E⊗e Jahn–Teller model with spin–orbit splitting: which of two sectors lies lower

A doublet (σz = ±1, σ₊ = σ₋† = |↑⟩⟨↓|) couples to the two circular components a and b of an untruncated vibration. In units of a's quantum,
H = a†a + b†b + 0.25σz + 0.8(aσ₊ + a†σ₋) + 0.8(b†σ₊ + bσ₋).
E₁ is the lowest energy among the states that H connects to |0,0,↓⟩ (no quanta in a, none in b), and E₂ the same for |0,0,↑⟩. Enclose E₂ − E₁.

Bounds are rounded outwards (lower ones down, upper ones up), and pivots are rounded down. Gaps come from the printed numbers.

First sector. aσ₊ annihilates |0,0,↓⟩, and b†σ₊ and a†σ₋ alternately generate |0,0,↓⟩, |0,1,↑⟩, |1,1,↓⟩, |1,2,↑⟩, |2,2,↓⟩, …. In this chain d(n) = ⟨n|H|n⟩ and β(n) = ⟨n−1|H|n⟩², counting sites from 0.
|j,j,↓⟩: d(2j) = j + j − 0.25 = 2j − 0.25, β(2j) = 0.64j.
|j,j+1,↑⟩: d(2j+1) = j + (j+1) + 0.25 = 2j + 1.25, β(2j+1) = 0.64(j+1).
Thus d = −0.25, 1.25, 1.75, 3.25, 3.75, 5.25, 5.75, 7.25, … and β = 0, 0.64, 0.64, 1.28, 1.28, 1.92, 1.92, 2.56, ….

Second sector. bσ₋ annihilates |0,0,↑⟩, and a†σ₋ and b†σ₊ alternately generate |0,0,↑⟩, |1,0,↓⟩, |1,1,↑⟩, |2,1,↓⟩, |2,2,↑⟩, ….
|j,j,↑⟩: d(2j) = j + j + 0.25 = 2j + 0.25, β(2j) = 0.64j.
|j+1,j,↓⟩: d(2j+1) = (j+1) + j − 0.25 = 2j + 0.75, β(2j+1) = 0.64(j+1).
Thus d = 0.25, 0.75, 2.25, 2.75, 4.25, 4.75, 6.25, 6.75, … and β = 0, 0.64, 0.64, 1.28, 1.28, 1.92, 1.92, 2.56, ….

In the first sector, ψ = (20, −10, 4, −1) has Σψ² = 517 and Σdψ² = −100 + 125 + 28 + 3.25 = 56.25, and the links subtract 2(200√0.64 + 40√0.64 + 4√1.28) ≥ 393.05, so ⟨H⟩ ≤ (56.25 − 393.05)/517 ≤ −0.651. For any weight q > 0, a link can lower the energy by at most qψ(n)² + (β/q)ψ(n−1)², by a completed square. So H ≥ diag R, with R(n) = d(n) − q(n) − β(n+1)/q(n+1) and q(0) = 0. In the second sector, q(2j) = 1.25j and q(2j+1) = 1.25(j+1) give
R(2j) = 2j + 0.25 − 1.25j − 0.512 = 0.75j − 0.262,
R(2j+1) = 2j + 0.75 − 1.25(j+1) − 0.512 = 0.75j − 1.012.
Beyond site 3, R(n) ≥ R(5) = 0.488 ≥ x = −0.452, so there the pivots of H − x, eliminated inwards by p(n) = d(n) − x − β(n+1)/p(n+1), are at least q(n). From q(4) = 2.5, rounding down:
p(3): 3.202 − 1.28/2.5 → 2.69
p(2): 2.702 − 1.28/2.69 → 2.226
p(1): 1.202 − 0.64/2.226 → 0.914
p(0): 0.702 − 0.64/0.914 → 0.001
All are positive, so E₂ ≥ −0.452 > −0.651 ≥ E₁.

Conversely, for E₂, ψ = (10, −9, 3, −1) has Σψ² = 191 and Σdψ² = 25 + 60.75 + 20.25 + 2.75 = 108.75, and the links subtract 2(90√0.64 + 27√0.64 + 3√1.28) ≥ 193.98, so ⟨H⟩ ≤ (108.75 − 193.98)/191 ≤ −0.446. For E₁, q(2j) = 1.6j and q(2j+1) = 1.6(j+1) give
R(2j) = 2j − 0.25 − 1.6j − 0.4 = 0.4j − 0.65,
R(2j+1) = 2j + 1.25 − 1.6(j+1) − 0.4 = 0.4j − 0.75.
Beyond site 3, R(n) ≥ R(5) = 0.05 ≥ x = −0.654, and from q(4) = 3.2:
p(3): 3.904 − 1.28/3.2 → 3.504
p(2): 2.404 − 1.28/3.504 → 2.038
p(1): 1.904 − 0.64/2.038 → 1.589
p(0): 0.404 − 0.64/1.589 → 0.001
Hence 0.199 ≤ E₂ − E₁ ≤ −0.446 + 0.654 = 0.208.

With more digits, and the two gaps' sum relative to the splitting of about 0.204:
last site kept | E₁ | E₂ | both gaps/splitting | decided | time
1 | [−0.671, −0.596] | [−0.56, −0.33] | 1.5 | yes | 6 ms
2 | [−0.654, −0.643] | [−0.453, −0.429] | 0.17 | yes | 7 ms
3 | [−0.6529, −0.6517] | [−0.4509, −0.4469] | 0.025 | yes | 6 ms
4 | [−0.652595, −0.652509] | [−0.44909, −0.44882] | 0.0017 | yes | 5 ms
6 | [−0.65258174, −0.65258145] | [−0.4490181, −0.4490170] | 6.8e-6 | yes | 6 ms
So 0.2035633 ≤ E₂ − E₁ ≤ 0.2035648 from the last row, against 0.5 without the coupling. The last row's upper states have ⟨a†a⟩ ≈ 0.0333, ⟨b†b⟩ ≈ 0.232 and ⟨σz⟩ ≈ −0.603, against ⟨a†a⟩ ≈ 0.475, ⟨b†b⟩ ≈ 0.0600 and ⟨σz⟩ ≈ 0.170 (uncertified).

With the couplings scaled by λ:
λ | E₂ − E₁
0.25 | [0.454, 0.455]
0.5 | [0.364, 0.365]
0.75 | [0.276, 0.277]
1 | [0.203, 0.204]
1.25 | [0.146, 0.147]
1.5 | [0.102, 0.103]
2 | [0.0472, 0.0473]